Closing an energy window from both sides: one C≡Cl bond and one lone pair of CCl⁺ at 1.45 Å

CCl⁺, with its nuclei 1.45 Å apart along z. We keep 8 electrons in 7 localized RHF/cc-pVDZ orbitals, and freeze the other 14. Filled in the mean field: 1 = sp(C), 2 = σ(C–Cl), 3 = πx(C–Cl), 4 = πy(C–Cl). Empty: 5 = πx*(C–Cl), 6 = πy*(C–Cl), 7 = σ*(C–Cl).

H = Σ h_pq E_pq + ½ Σ (pq|rs)(E_pq E_rs − δ_qr E_ps), where E_pq = a_p†a_q + b_p†b_q, and a and b annihilate up and down electrons. Our bounds are for this finite model, defined by these rounded integrals, with h_pq = h_qp, (pq|rs) = (qp|rs) = (rs|pq) and all others zero. Repulsion integrals under 8 were replaced by their mean field. All energies are in millihartree.
h11 = −3671, h22 = −5075, h33 = −3908, h44 = −3908, h55 = −3628, h66 = −3628, h77 = −3534, h12 = −158, h17 = −194, h27 = −87, h35 = −103, h46 = −103
(11|11) = 666, (11|22) = 429, (11|33) = 322, (11|44) = 322, (11|55) = 534, (11|66) = 534, (11|77) = 450, (22|22) = 785, (22|33) = 520, (22|44) = 520, (22|55) = 498, (22|66) = 498, (22|77) = 614, (33|33) = 505, (33|44) = 456, (33|55) = 400, (33|66) = 376, (33|77) = 457, (44|44) = 505, (44|55) = 376, (44|66) = 400, (44|77) = 457, (55|55) = 542, (55|66) = 492, (55|77) = 481, (66|66) = 542, (66|77) = 481, (77|77) = 554
(12|12) = 9, (13|13) = 12, (14|14) = 12, (15|15) = 89, (16|16) = 89, (17|17) = 38, (23|23) = 60, (24|24) = 60, (25|25) = 22, (26|26) = 22, (27|27) = 122, (34|34) = 25, (35|35) = 83, (36|36) = 9, (37|37) = 27, (45|45) = 9, (46|46) = 83, (47|47) = 27, (56|56) = 25, (57|57) = 32, (67|67) = 32
(11|17) = −58, (11|27) = 106, (11|35) = 112, (11|46) = 112, (22|17) = 54, (22|27) = 25, (22|35) = 25, (22|46) = 25, (33|17) = 41, (33|27) = −44, (33|35) = −50, (33|46) = −38, (44|17) = 41, (44|27) = −44, (44|35) = −38, (44|46) = −50, (55|12) = 15, (55|27) = 83, (55|35) = 82, (55|46) = 68, (66|12) = 15, (66|27) = 83, (66|35) = 68, (66|46) = 82, (77|17) = 27, (77|27) = 40, (77|35) = 25, (77|46) = 25
(12|17) = 9, (12|27) = 20, (12|35) = 14, (12|46) = 14, (13|15) = 31, (13|25) = 11, (13|57) = 9, (14|16) = 31, (14|26) = 11, (14|67) = 9, (15|23) = 28, (15|25) = 24, (15|57) = 25, (16|24) = 28, (16|26) = 24, (16|67) = 25, (17|27) = −13, (17|35) = −13, (17|46) = −13, (23|25) = 14, (23|37) = −18, (23|57) = 33, (24|26) = 14, (24|47) = −18, (24|67) = 33, (25|37) = 15, (25|57) = 20, (26|47) = 15, (26|67) = 20, (27|35) = 76, (27|46) = 76, (34|56) = 12, (35|46) = 66, (36|45) = 9

We want a narrow window on the energy E of the lowest singlet. Is the lower bound or the trial state more at fault? The variational 2-RDM (two-electron reduced density matrix) lower bound, or bootstrap, is a semidefinite program. Its unknowns are the one- and two-body moments (expectation values), and it minimizes ⟨H⟩ under conditions that the true state meets. The moments that it finds, the minimizer, need not be those of any state. They can be taken real, and averaged over spin rotations and the changes of orbitals' signs that leave H unchanged. We start with the sum rules ⟨N⟩ = 8, ⟨E_pq N⟩ = 8⟨E_pq⟩ and ⟨S²⟩ = 0, and with ⟨O†O⟩ ≥ 0 for every O that removes two electrons (the P condition), adds two (Q) or moves one (G). At each step we try further conditions, going on to larger ones, up to a limit, if none gains much. We shortlist them by their results, and from that list keep the cheapest that gains at least half as much as the best. We then try some larger trial states, and take the smallest that would gain more than that condition did. As if full CI were out of reach, we allow at most 416 coefficients.

For orbital 1, say, α1 = a1†a1, β1 = b1†b1, α1′ = 1 − α1, n1 = E11, m1 = 2 − n1, S1 is its spin, and z1, s1 and d1 project on zero, single and double occupation. A configuration lists the number of electrons in each orbital. The upper bound comes from a cheap configuration-interaction (CI) trial state, here CI in the configurations 2222000, 2211110, 0222200, 0222020, 2112101 and 2121011, at −20796.232. Its main configurations, with their weights rounded down, are 2222000 95.0%, 0222200 1.6%, 0222020 1.6%, 2211110 0.86%, 2112101 0.40%, 2121011 0.40%. We start from the minimizer's likeliest configuration, and add others, now and later, in order of their gains in perturbation theory. Numbers are computed in floating point unless they are called proved. Proved bounds are rounded outwards. Unproved energies and gains can be off by 1 in their last digit, as we round them so that they add up. Working uses the printed numbers, an expectation value given without working uses the unrounded moments, and a 0 may be a small number rounded.

Step 1. P, Q and G give −20828.783, which leaves a gap of 32.551. We show a few of the moments, rounded, in units of 10⁻⁴. We mostly pick ones that differ a lot from the trial state's, or that a test below depends on.
moment | meaning | trial state | minimizer
d7 | σ*(C–Cl) doubly occupied | 0 | 71
m3 | holes in πx(C–Cl) | 127 | 446
m4 | holes in πy(C–Cl) | 127 | 446
m1n5 | holes in sp(C) times electrons in πx*(C–Cl) | 647 | 1076
m1n6 | holes in sp(C) times electrons in πy*(C–Cl) | 647 | 1076
m2n7 | holes in σ(C–Cl) times electrons in σ*(C–Cl) | 81 | 263
E53² | a pair from πx(C–Cl) to πx*(C–Cl) | 0 | −1799
Against the trial state, the minimizer changes the terms of H that move no electrons by +42.59. Among the others, it saves most on moving a pair from πx(C–Cl) to πx*(C–Cl) (−14.93), then a pair from πy(C–Cl) to πy*(C–Cl) (−14.93), then a pair from σ(C–Cl) to σ*(C–Cl) (−13.44).
With K = n5 + n6 + n7 electrons excited, ⟨K(K − 1)⟩/⟨K⟩ would be 1 for double excitations alone. It is 1.00 in the trial state and 1.77 in the minimizer, whose excitations come in larger bunches.

Erdahl's T1 condition is ⟨O†O + OO†⟩ ≥ 0 for any sum O of products of three annihilators. The three-body terms cancel. T2 is like T1, but for products of a creator followed by two annihilators. The negative eigenvalues of the whole T1 matrix, over spin orbitals, add up to −2120 in those units, with most weight on products of the orbitals 156 (19%), 115 (5%), 116 (5%) and 155 (5%). Those of T2 add up to −9164, led by 3†16 (3%), 4†15 (3%), 5†16 (2%) and 6†15 (2%).

To find the numbered tests, we scan thousands of simple inequalities at the minimizer, and pick a few that it breaks, favouring short ones with a large estimated gain.

(1) An odd number of electrons in sp(C), πx*(C–Cl) and πy*(C–Cl) leaves a net spin. With Y = m1 − n5 − n6 + 1 and T = S1 − S5 − S6, Y + 2Tz is odd, so its square is at least 1, and averaging over rotations gives 3Y² + 4T² ≥ 3.
⟨Y²⟩ = ⟨1 + 3 m1 − n5 − n6 + 2 z1 + 2 d5 + 2 d6 − 2 m1n5 − 2 m1n6 + 2 n5n6⟩ = 10000 + 3(796) − 806 − 806 + 2(372) + 2(322) + 2(322) − 2(1076) − 2(1076) + 2(534) = 9572
⟨T²⟩ = ⟨¾ s1 + ¾ s5 + ¾ s6 − 2 S1·S5 − 2 S1·S6 + 2 S5·S6⟩ = ¾(52) + ¾(162) + ¾(162) − 2(11) − 2(11) + 2(−23) = 192
⟨3Y² + 4T² − 3⟩ = 3(9572) + 4(192) − 30000 = −516, which is impossible. The trial state gives 410. Mixing in 516/926 ≈ 56% of the trial state would repair it, so alone it can close at most that much of the gap.

(2) This tests the amplitude for moving an electron from sp(C) to σ(C–Cl) with the T2 operators u = b1†a2a7, v = b7†a2a7 and w = b7†a1a7, writing (u,v) for ⟨u†v + vu†⟩.
(u,u) = ⟨β1′α2α7 + β1α2′α7′⟩ = ⟨½ m2 − ¼ m1m2 + ¼ m1n7 − ¼ m2n7 + ⅓ S1·S2 + ⅓ S1·S7 + ⅓ S2·S7⟩ = ½(166) − ¼(105) + ¼(132) − ¼(263) + ⅓(3) + ⅓(−18) + ⅓(−51) = 2
(v,v) = ⟨α2α7β7′ + α2′α7′β7⟩ = ⟨½ n7 − d7 + ⅔ S2·S7⟩ = ½(242) − 71 + ⅔(−51) = 16
(w,w) = ⟨α1α7β7′ + α1′α7′β7⟩ = ⟨½ n7 − d7 + ⅔ S1·S7⟩ = ½(242) − 71 + ⅔(−18) = 38
(u,v) = ⟨b7†b1α2′ − b7†b1α7⟩ = ⟨−½ E71n7 + ⅓ E71m2 − ⅙ E72E21⟩ = −½(13) + ⅓(−3) − ⅙(9) = −9
(u,w) = ⟨−a2†b7†b1a1⟩ = ⟨−½ E21E71⟩ = −½(−17) = 8.5
(v,w) = ⟨a2†a1α7 − a2†a1β7⟩ = ⟨−⅙ E21n7 − ⅓ E71E27⟩ = −⅙(59) − ⅓(−90) ≈ 20.2
For O = 3u + 3v − 2w, (O,O) = 9(2) + 9(16) + 4(38) + 18(−9) − 12(8.5) − 12(20.2) ≈ −192, which is impossible. The trial state gives 203. So alone it can close at most 192/395 ≈ 49% of the gap.

T2′ extends T2 by letting each of its two squares add its own single annihilators, on any of the same orbitals, to O. Braces limit O to some orbitals. Three sets in braces give the orbitals for each of O's three factors. Doublet or quartet limits O to that spin.
A condition's cost is its number of Lagrange multipliers: one for an equation or inequality, and r(r + 1)/2 for each spin block with r rows, which makes 3724 for P, Q and G. Its least eigenvalue is that of its matrix at the current minimizer, in the moments' units, with a row for each distinct product of operators. Its gain is the rise in the bound when we add it and solve again.
To search for good orbitals for a type of condition, we estimate the gains of many choices, solve with up to three of the most promising, and list the best. Other candidates may just take the orbitals of a numbered test. In all we solve with 16 conditions, and list 8.
condition | cost | least eigenvalue | gain
(2) alone | 1 | – | 0.067
(1) alone | 1 | – | 0.112
quartet T2 on {1,2,7} | 45 | −18 | 0.227
T2 on {1,7}†{7}{1,2} | 46 | −10 | 0.071
doublet T1 on {5}{4,6}{1,2,7} | 78 | −59 | 0.500
T2′ on {4,6} | 81 | −2.4 | 0.001
(1) for every choice of orbitals | 105 | – | 0.116
T2 on {3,4,6}†{6}{3,4,5} | 216 | −26 | 0.117
We keep doublet T1 on {5}{4,6}{1,2,7}, and the gap falls to 32.051.

We can also lower the upper bound. The trial state has 9 coefficients, one for each spin-adapted configuration, and we try some with more.
trial state | coefficients | fall in energy
the same CI with 2022002, 2202200, 2220020 and 2111111 added | 17 | 12.867
CI with no singly occupied orbital (DOCI) | 35 | −8.672
CI with at most two singly occupied orbitals | 245 | −5.999
CISDT (up to three electrons moved from 2222000) | 255 | 22.527
We move to the same CI with 2022002, 2202200, 2220020 and 2111111 added, at −20809.099, and the gap falls to 19.184.

Step 2.
moment | meaning | trial state | minimizer
m3 | holes in πx(C–Cl) | 186 | 434
n6 | electrons in πy*(C–Cl) | 491 | 803
m1n6 | holes in sp(C) times electrons in πy*(C–Cl) | 610 | 1055
m2n7 | holes in σ(C–Cl) times electrons in σ*(C–Cl) | 145 | 265
E53 | an electron from πx(C–Cl) to πx*(C–Cl) | −15 | 536
⟨K(K − 1)⟩/⟨K⟩ is 1.71, against 1.01 in the trial state.

The negative eigenvalues of T1 add up to −1910, led by 156 (14%), 116 (6%), 146 (5%) and 166 (5%). Those of T2 add up to −8419, led by 5†16 (3%), 3†16 (3%), 4†15 (2%) and 6†15 (2%).

(3) This tests the amplitude for moving an electron from sp(C) to σ*(C–Cl) with the T2 operators u = b1†a2a7, v = b1†a1a2 and w = b7†a2a7.
(u,u) = ⟨β1′α2α7 + β1α2′α7′⟩ = ⟨½ m2 − ¼ m1m2 + ¼ m1n7 − ¼ m2n7 + ⅓ S1·S2 + ⅓ S1·S7 + ⅓ S2·S7⟩ = ½(168) − ¼(117) + ¼(130) − ¼(265) + ⅓(3) + ⅓(−10) + ⅓(−52) ≈ 1.3
(v,v) = ⟨α1β1′α2 + α1′β1α2′⟩ = ⟨½ m1 − z1 + ⅔ S1·S2⟩ = ½(800) − 366 + ⅔(3) = 36
(w,w) = ⟨α2α7β7′ + α2′α7′β7⟩ = ⟨½ n7 − d7 + ⅔ S2·S7⟩ = ½(240) − 65 + ⅔(−52) ≈ 20.3
(u,v) = ⟨−a7†a1β1′ + a7†a1α2′⟩ = ⟨−½ E71m1 + ⅙ E71m2 + ⅙ E72E21⟩ = −½(−28) + ⅙(6) + ⅙(11) ≈ 16.8
(u,w) = ⟨b7†b1α2′ − b7†b1α7⟩ = ⟨−½ E71n7 + ⅓ E71m2 − ⅙ E72E21⟩ = −½(23) + ⅓(6) − ⅙(11) ≈ −11.3
(v,w) = ⟨a1†b7†b1a7⟩ = ⟨−⅔ S1·S7⟩ = −⅔(−10) ≈ 6.7
For O = 2u − v + w, (O,O) = 4(1.3) + 36 + 20.3 − 4(16.8) + 4(−11.3) − 2(6.7) ≈ −64, which is impossible. The trial state gives 14.5.

(4) An odd number of electrons in sp(C), πy(C–Cl) and πy*(C–Cl) leaves a net spin. With Y = m1 + m4 − n6 − 1 and T = S1 + S4 + S6, Y + 2Tz is odd, so 3Y² + 4T² ≥ 3.
⟨Y²⟩ = ⟨1 − m1 − m4 + 3 n6 + 2 z1 + 2 z4 + 2 d6 + 2 m1m4 − 2 m1n6 − 2 m4n6⟩ = 10000 − 800 − 429 + 3(803) + 2(366) + 2(104) + 2(302) + 2(277) − 2(1055) − 2(688) = 9792
⟨T²⟩ = ⟨¾ s1 + ¾ s4 + ¾ s6 + 2 S1·S4 + 2 S1·S6 + 2 S4·S6⟩ = ¾(67) + ¾(222) + ¾(198) + 2(−11) + 2(−13) + 2(−126) ≈ 65
⟨3Y² + 4T² − 3⟩ = 3(9792) + 4(65) − 30000 = −364, which is impossible. The trial state gives 60.

We solve with 13 conditions, and list 8.
condition | cost | least eigenvalue | gain
(4) alone | 1 | – | 0.096
quartet T2 on {1,2,7} | 45 | −21 | 0.281
T2′ on {1,2} | 81 | 4.8 | 0.000
(3) for every choice of orbitals | 210 | – | 0.086
quartet T2 on {1,2,5,7} | 300 | −26 | 0.411
T2 on {1,2,7} | 423 | −21 | 0.337
T2 on {5,6}†{3,4,5}{3,4,6} | 484 | −51 | 0.253
T1 on {1,7}{4,5,6}{3,4,5,6} | 543 | −99 | 1.349
We keep T1 on {1,7}{4,5,6}{3,4,5,6}, and the gap falls to 17.835.

trial state | coefficients | fall in energy
the same CI with 2212100, 2221010, 2201210 and 2210120 added | 21 | 4.195
the same CI with 2212100, 2221010, 2201210, 2210120, 1212101, 1221011, 0222002, 2220002 and 2202002 added | 28 | 6.700
CI with a fixed number of electrons in each group of orbitals (2 in {1,5}, 2 in {2,7}, 2 in {3}, 2 in {4,6}) | 37 | −29.292
CISD (up to two electrons moved from 2222000) | 91 | 5.585
We move to the same CI with 2212100, 2221010, 2201210 and 2210120 added, at −20813.294, and the gap falls to 13.640.

Step 3.
moment | meaning | trial state | minimizer
m1 | holes in sp(C) | 570 | 790
n5 | electrons in πx*(C–Cl) | 570 | 796
z1 | sp(C) empty | 285 | 352
E21 | an electron from sp(C) to σ(C–Cl) | 0 | 56
E71 | an electron from sp(C) to σ*(C–Cl) | 0 | 462
Against the trial state, the minimizer changes the terms of H that move no electrons by +25.32. Among the others, it saves most on moving an electron from sp(C) to σ*(C–Cl) (−3.77), then a pair from πx(C–Cl) to πx*(C–Cl) (−3.72), then a pair from πy(C–Cl) to πy*(C–Cl) (−3.44).
⟨K(K − 1)⟩/⟨K⟩ is 1.48, against 1.00 in the trial state.

The negative eigenvalues of T1 add up to −777, led by 355 (7%), 466 (7%), 156 (7%) and 115 (7%). Those of T2 add up to −4540, led by 1†46 (4%), 1†36 (3%), 1†35 (2%) and 1†45 (2%).

(5) This tests the amplitude for moving an electron from sp(C) to σ(C–Cl) with the T2 operators u = b1†a1a2, v = b2†a1a2 and w = b1†a2a7.
(u,u) = ⟨α1β1′α2 + α1′β1α2′⟩ = ⟨½ m1 − z1 + ⅔ S1·S2⟩ = ½(790) − 352 + ⅔(−6) = 39
(v,v) = ⟨α1α2β2′ + α1′α2′β2⟩ = ⟨½ m2 − z2 + ⅔ S1·S2⟩ = ½(164) − 30 + ⅔(−6) = 48
(w,w) = ⟨β1′α2α7 + β1α2′α7′⟩ = ⟨½ m2 − ¼ m1m2 + ¼ m1n7 − ¼ m2n7 + ⅓ S1·S2 + ⅓ S1·S7 + ⅓ S2·S7⟩ = ½(164) − ¼(50) + ¼(160) − ¼(246) + ⅓(−6) + ⅓(−14) + ⅓(−56) ≈ 22.7
(u,v) = ⟨−b2†b1 + b2†b1α1′ + b2†b1α2′⟩ = ⟨−½ E21 + ½ m2E21 + ½ E21m1⟩ = −½(56) + ½(5) + ½(−35) = −43
(u,w) = ⟨−a7†a1β1′ + a7†a1α2′⟩ = ⟨−½ E71m1 + ⅙ E71m2 + ⅙ E72E21⟩ = −½(−36) + ⅙(11) + ⅙(14) ≈ 22.2
(v,w) = ⟨a7†b2†b1a1⟩ = ⟨½ E21E71⟩ = ½(−18) = −9
For O = 4u + 3v − 2w, (O,O) = 16(39) + 9(48) + 4(22.7) + 24(−43) − 16(22.2) − 12(−9) ≈ −132, which is impossible. The trial state gives 356. So alone it can close at most 132/488 ≈ 27% of the gap.

We solve with 29 conditions, and list 9. From a long list like this one we also drop some at random, but never the best of all.
condition | cost | least eigenvalue | gain
(5) alone | 1 | – | 0.037
quartet T2 on {1,2,5,7} | 300 | −14 | 0.226
T2 on {1,2,7} | 423 | −9.8 | 0.147
T2′ on {1,2,5}†{1,2,3}{1,5,7} | 2191 | −21 | 0.408
doublet T1 on {1,2,7}{5,6,7}{1,2,3,4,5,6} | 2485 | −32 | 0.487
T1 on {1,2,3,4,5,6} | 2695 | −55 | 0.666
T2 on {1,2,4,6,7}†{1,6,7}{1,2,4,7} | 6085 | −29 | 0.753
doublet T1 | 6328 | −66 | 1.961
all of T1 | 6958 | −66 | 1.970
We keep doublet T1, and the gap falls to 11.679.

trial state | coefficients | fall in energy
the same CI with 1212101, 1221011, 0222002, 2220002 and 2202002 added | 28 | 2.505
the same CI with 1212101, 1221011, 0222002, 2220002, 2202002, 0221210, 0212120 and 1122002 added | 31 | 3.484
multireference CISD (up to two electrons moved from 2222000 or 0222200) | 148 | 3.237
CISDT (up to three electrons moved from 2222000) | 255 | 5.465
We move to the same CI with 1212101, 1221011, 0222002, 2220002 and 2202002 added, at −20815.799, and the gap falls to 9.174.

Step 4.
moment | meaning | trial state | minimizer
m1 | holes in sp(C) | 569 | 776
n5 | electrons in πx*(C–Cl) | 565 | 749
z1 | sp(C) empty | 279 | 352
E53² | a pair from πx(C–Cl) to πx*(C–Cl) | −1340 | −1673
E71m1 | an electron from sp(C) to σ*(C–Cl), times holes in sp(C) | 0 | −29
⟨K(K − 1)⟩/⟨K⟩ is 1.28, against 1.00 in the trial state.

The negative eigenvalues of T1 add up to −9, led by 135 (18%), 146 (18%), 257 (15%) and 267 (15%). Those of T2 add up to −1458, led by 1†27 (4%), 5†35 (2%), 6†46 (2%) and 3†35 (2%).

(6) This tests the amplitude for moving an electron from sp(C) to σ(C–Cl) with the T2 operators u = b1†a1a2, v = b1†a2a7 and w = b2†a1a2.
(u,u) = ⟨α1β1′α2 + α1′β1α2′⟩ = ⟨½ m1 − z1 + ⅔ S1·S2⟩ = ½(776) − 352 + ⅔(−2) ≈ 35
(v,v) = ⟨β1′α2α7 + β1α2′α7′⟩ = ⟨½ m2 − ¼ m1m2 + ¼ m1n7 − ¼ m2n7 + ⅓ S1·S2 + ⅓ S1·S7 + ⅓ S2·S7⟩ = ½(153) − ¼(68) + ¼(116) − ¼(210) + ⅓(−2) + ⅓(−19) + ⅓(−62) ≈ 8.3
(w,w) = ⟨α1α2β2′ + α1′α2′β2⟩ = ⟨½ m2 − z2 + ⅔ S1·S2⟩ = ½(153) − 27 + ⅔(−2) ≈ 48
(u,v) = ⟨−a7†a1β1′ + a7†a1α2′⟩ = ⟨−½ E71m1 + ⅙ E71m2 + ⅙ E72E21⟩ = −½(−29) + ⅙(18) + ⅙(6) = 18.5
(u,w) = ⟨−b2†b1 + b2†b1α1′ + b2†b1α2′⟩ = ⟨−½ E21 + ½ m2E21 + ½ E21m1⟩ = −½(65) + ½(6) + ½(−11) = −35
(v,w) = ⟨a7†b2†b1a1⟩ = ⟨½ E21E71⟩ = ½(−10) = −5
For O = 3u − 3v + 2w, (O,O) = 9(35) + 9(8.3) + 4(48) − 18(18.5) + 12(−35) − 12(−5) ≈ −111, which is impossible. The trial state gives 94.

We can ask that a few orbitals have a positive reduced density matrix, with only the electron numbers and spins that the other orbitals can complete. Its higher moments are new unknowns, shared with any other condition on those orbitals. A density matrix has a row for each allowed state. Higher moments are chosen to make the least eigenvalue as large as possible, even where kept conditions share them.
We solve with 11 conditions, and list 8.
condition | cost | least eigenvalue | gain
(6) for every choice of orbitals | 210 | – | 0.043
T2 on {1,2,7} | 423 | −12 | 0.206
T2′ on {1,2,7} | 606 | −12 | 0.212
density matrix of {1,2,3,7} | 902 | −0.36 | 0.533
all of T1 | 6958 | −0.86 | 0.009
T2′ on {1,2,3,5,7} | 10455 | −18 | 0.690
T2′ on {1,2,5,6,7}†{1,2,3,4}{1,5,6,7} | 17215 | −14 | 0.865
T2 on {1,2,3,5,6,7}†{1,2,3,4,5,6}{1,2,3,4,6,7} | 47904 | −17 | 1.597
The last addition has cut the gain of all of T1 from 1.970 to 0.009. We keep T2′ on {1,2,5,6,7}†{1,2,3,4}{1,5,6,7}, and the gap falls to 8.309.

trial state | coefficients | fall in energy
the same CI with 0221210 and 0212120 added | 30 | 0.724
the same CI with 0221210, 0212120, 1222001 and 1122002 added | 32 | 1.315
the same CI with 0221210, 0212120, 1222001, 1122002, 2011112, 0121211, 0112121, 0220220 and 0202220 added | 40 | 2.660
CISDT (up to three electrons moved from 2222000) | 255 | 2.960
We move to the same CI with 0221210, 0212120, 1222001 and 1122002 added, at −20817.114, and the gap falls to 6.994.

We stop here, at our limit of four steps.

These four additions cost 24164. Leaving out each addition in turn would lose 0.000, 0.020, 0.889 and 0.865. So doublet T1 on {5}{4,6}{1,2,7} could now be dropped. For comparison, with the last trial state, P, Q and G would leave 7.850 with all of T1 at a cost of 6958, or 4.343 with all of T2′ at a cost of 74781.

For the conditions that we kept, the Lagrange multipliers write H as a constant plus terms with nonnegative expectation values (a sum-of-squares certificate, too long to print). Rounding them and the trial state, checking in exact arithmetic and rounding the result outwards proves −20824.109 ≤ E ≤ −20817.114.
Evaluating the certificate in the trial state shows where the remaining gap is, rounded so as to add up: 0.275 in P, 1.078 in Q, 3.503 in G, 0.043 in T1 on {1,7}{4,5,6}{3,4,5,6}, 1.042 in doublet T1 and 1.053 in T2′ on {1,2,5,6,7}†{1,2,3,4}{1,5,6,7}. The other condition has under 0.001. Full CI, which is affordable here, gives −20821.097, so 3.983 of the gap is the trial state's own error.